The lowest band of a hard-walled channel in a reversing magnetic field

H = −∂²/∂x² + (−i∂/∂y − A(x))² acts in the continuum strip, with ψ = 0 at x = 0 and ψ = 0 at x = 4. The field B = A′ is 1 for 0 < x < 1.5, 0 for 1.5 < x < 2.5 and −0.5 for 2.5 < x < 4, and A(0) = 0. Enclose E, the bottom of the spectrum.

Bounds are rounded outwards (lower ones down, upper ones up), and the least values of G and the parabolas' minima are rounded down. Gaps come from the printed numbers.

Here A = x, 1.5 and −½x + 2.75 in turn. For ψ = e^(iky)f(x), the potential for f is (A − k)², with lowest level E(k). The commutator of the two velocities gives H ≥ B ≥ −0.5. Keeping some kinetic energy, H ≥ −0.99∂²/∂x² + 0.1B, a potential with steps 0.1, 0 and −0.05 whose spectrum starts above 0.622.

From above, take f = 4x − x² on 0 < x < 4.
x | ∫f² | ∫f′² | ∫Af² | ∫A²f²
0 to 1.5 | 1503/160 | 21/2 | 6399/640 | 51759/4480
1.5 to 2.5 | 3683/240 | 1/3 | 3683/160 | 11049/320
2.5 to 4 | 1503/160 | 21/2 | 15417/1280 | 280827/17920
The best k is ⟨A⟩ ≈ 1.32017, with energy 0.6250 + 1.8092 − 1.7428, so E ≤ 0.692.

At k = 1.3, for any continuous F, expanding ∫(f′ + Ff)² ≥ 0 bounds E(k) by the least of G = F′ − F² + (A − 1.3)².
x | F | G | least
0 to 0.25 | −2 + 2.68x | 0.37 + 8.12x − 6.1824x² | 0.370
0.25 to 0.5 | −1.59 + 1.04x | 0.2019 + 0.7072x − 0.0816x² | 0.373
0.5 to 0.75 | −1.51 + 0.88x | 0.2899 + 0.0576x + 0.2256x² | 0.375
0.75 to 1 | −1.45 + 0.8x | 0.3875 − 0.28x + 0.36x² | 0.380
1 to 1.25 | −1.37 + 0.72x | 0.5331 − 0.6272x + 0.4816x² | 0.387
1.25 to 1.5 | −1.22 + 0.6x | 0.8016 − 1.136x + 0.64x² | 0.381
1.5 to 1.75 | −0.98 + 0.44x | −0.4804 + 0.8624x − 0.1936x² | 0.377
1.75 to 2 | −0.91 + 0.4x | −0.3881 + 0.728x − 0.16x² | 0.395
2 to 2.25 | −0.83 + 0.36x | −0.2889 + 0.5976x − 0.1296x² | 0.387
2.25 to 2.5 | −0.83 + 0.36x | −0.2889 + 0.5976x − 0.1296x² | 0.395
2.5 to 2.75 | −0.93 + 0.4x | 1.6376 − 0.706x + 0.09x² | 0.376
2.75 to 3 | −1.15 + 0.48x | 1.26 − 0.346x + 0.0196x² | 0.398
3 to 3.25 | −1.27 + 0.52x | 1.0096 − 0.1292x − 0.0204x² | 0.374
3.25 to 3.5 | −1.66 + 0.64x | −0.0131 + 0.6748x − 0.1596x² | 0.393
3.5 to 3.75 | −2.22 + 0.8x | −2.0259 + 2.102x − 0.39x² | 0.372
3.75 to 4 | −4.02 + 1.28x | −12.7779 + 8.8412x − 1.3884x² | 0.372
So E(1.3) ≥ 0.370, against an uncertified estimate of 0.675. That is weaker than the commutator bound.

A ranges from 0 to 1.5, and beyond those k the potential only rises. In between, E(k) − k² is a minimum of functions linear in k, so it's concave and lies above its chords. Fine step potentials bound E(k) at each node:
k | E(k) ≥ | parabola below E back to the last node (rounded) | its minimum
0 | 2.378 | – | –
1.2 | 0.693 | k² − 2.6042k + 2.3780 | 0.693 at 1.2
1.5 | 0.694 | k² − 2.6967k + 2.4890 | 0.670 at 1.35
The weakest stretch, 1.2 to 1.5, gives E ≥ 0.670.

Finite elements at k = 1.349 give E ≤ 0.672548. Adding nodes where the bound is weakest, with each E(k) bounded to five places:
nodes | weakest k | lower | gap/max abs(B) | seconds
2 | 1.31 | 0.658 | 0.015 | 0.07
4 | 1.35 | 0.672513 | 3.5e-5 | 0.1
With 4 nodes, the parabolas stay above the unrounded upper bound outside [1.2, 1.5], so any minimizing k lies there.

At k = 1.349, ⟨x⟩ ≈ 2.04, ⟨(A − k)²⟩ ≈ 0.0524 and E″ ≈ 1.9, and the regions hold 0.2387, 0.4847 and 0.2766 of the state (uncertified).